Hydrogen in a lens-shaped cavity and an electric field

Hard paraboloids keep an electron to r + z < 3 and r − z < 3, with H = −½∇² − 1/r + z, in atomic units. Enclose E, the lowest level with L_z = 2, in the 3D continuum.

Bounds are rounded outwards (lower ones down, upper ones up), as are the least and greatest ratios before they are added. Gaps come from the printed numbers.

The cavity runs from z = −1.5 to 1.5, so the free atom gives E ≥ −1/18 − 1.5.

With ξ = r + z, η = r − z and ψ = (x + iy)² f(ξ)g(η), r(H − ε)ψ/ψ = α(ξ) + β(η) − 1, where
  αf = −ξf″ − 3f′ + (0.25ξ² − ½εξ)f,
  βg = −ηg″ − 3g′ + (−0.25η² − ½εη)g.
For positive f and g that vanish at the wall, min α + min β ≥ 1 proves E ≥ ε, and max α + max β ≤ 1 proves E ≤ ε, since (H − ε)ψ/ψ then has one sign (Barta). Put ξ = 3t in f and η = 3t in g, with derivatives in t from now on. When a quotient's numerator and denominator are expanded in t^j(1 − t)^(n − j), it is a weighted mean of the ratios of their coefficients.

At ε = 2.3:
  αf = −(1/3)t f″ − f′ − (3.45t − 2.25t²)f, and a finite α needs f″(1) = −3f′(1),
  f = (1 − t)(10 − 3t − 6t² + 3t³) = 10 − 13t − 3t² + 9t³ − 3t⁴,
  α = (13 − 13.5t + 8.85t² + 13.95t³ − 23.85t⁴ + 6.75t⁵)/(10 − 3t − 6t² + 3t³),
  with ratios 13/10 ≈ 1.3000, 51.5/47 ≈ 1.0957, 84.85/82 ≈ 1.0348, 89.5/67 ≈ 1.3358, 41.6/26 ≈ 1.6000, 5.2/4 ≈ 1.3000.
  12βg = −4t g″ − 12g′ − (41.4t + 27t²)g, and a finite β needs g″(1) = −3g′(1),
  g = (1 − t)(7 + 5t − 10t³ + 4t⁴) = 7 − 2t − 5t² − 10t³ + 14t⁴ − 4t⁵,
  β = (24 − 105.8t + 388t² − 695t³ + 414t⁴ + 104.4t⁵ − 108t⁶)/[12(7 + 5t − 10t³ + 4t⁴)],
  with ratios 24/84 ≈ 0.2857, 38.2/564 ≈ 0.0677, 219/1560 ≈ 0.1404, 279/2160 ≈ 0.1292, −41/1548 ≈ −0.0265, 14.4/540 ≈ 0.0267, 21.6/72 ≈ 0.3000.
Since 1.034 − 0.027 > 1, E ≥ 2.3.

At ε = 2.8:
  αf = −(1/3)t f″ − f′ − (4.2t − 2.25t²)f,
  f = (1 − t)(9 − 9t² + 4t³) = 9 − 9t − 9t² + 13t³ − 4t⁴,
  α = (9 − 4.8t − 11.75t² + 37.8t³ − 37.05t⁴ + 9t⁵)/(9 − 9t² + 4t³),
  with ratios 9/9 ≈ 1.000, 40.2/45 ≈ 0.893, 59.05/81 ≈ 0.729, 63.75/67 ≈ 0.951, 29.1/26 ≈ 1.119, 2.2/4 ≈ 0.550.
  3βg = −t g″ − 3g′ − (12.6t + 6.75t²)g,
  g = (1 − t)(7 + 10t + 3t² − 20t³ + 8t⁴) = 7 + 3t − 7t² − 23t³ + 28t⁴ − 8t⁵,
  β = (−9 − 41.2t + 218.75t² − 385.3t³ + 231.75t⁴ + 34.2t⁵ − 54t⁶)/[3(7 + 10t + 3t² − 20t³ + 8t⁴)],
  with ratios −9/21 ≈ −0.429, −95.2/156 ≈ −0.610, −122.25/474 ≈ −0.258, −102.3/696 ≈ −0.147, −158.65/513 ≈ −0.309, −43.2/180 ≈ −0.240, −4.8/24 ≈ −0.200.
Since 1.12 − 0.14 < 1, E ≤ 2.8.

Polynomials fitted to flatten α and β do better, and are checked exactly. Numerical solutions guide the fits and each ε. The ranges are taken at ε ≈ E, and gaps are relative to the rise 2.58 above the free level. Degree 2 gave no enclosure.
degree | range of α | range of β | lower | upper | relative gap | seconds
3 | 0.91 | 0.84 | 2.2 | 3.8 | 0.62 | 0.1
4 | 0.23 | 0.47 | 2.27 | 2.82 | 0.21 | 0.1
6 | 0.0087 | 0.015 | 2.512 | 2.530 | 0.0070 | 0.08
8 | 1.3e-4 | 1.2e-4 | 2.52080 | 2.52099 | 7.4e-5 | 0.1
11 | 2.2e-7 | 5.3e-7 | 2.52089045 | 2.52089100 | 2.1e-7 | 0.1
15 | 1.0e-11 | 4.0e-11 | 2.520890723583 | 2.520890723622 | 1.5e-11 | 0.2
α and β approach the separation constants 1.071 and −0.071 (uncertified).

Varying the limit on r + z:
limit on r + z | lower | upper
2.1 | 3.492630 | 3.492631
2.7 | 2.755938 | 2.755939
3 | 2.520890 | 2.520891
4.2 | 2.026525 | 2.026526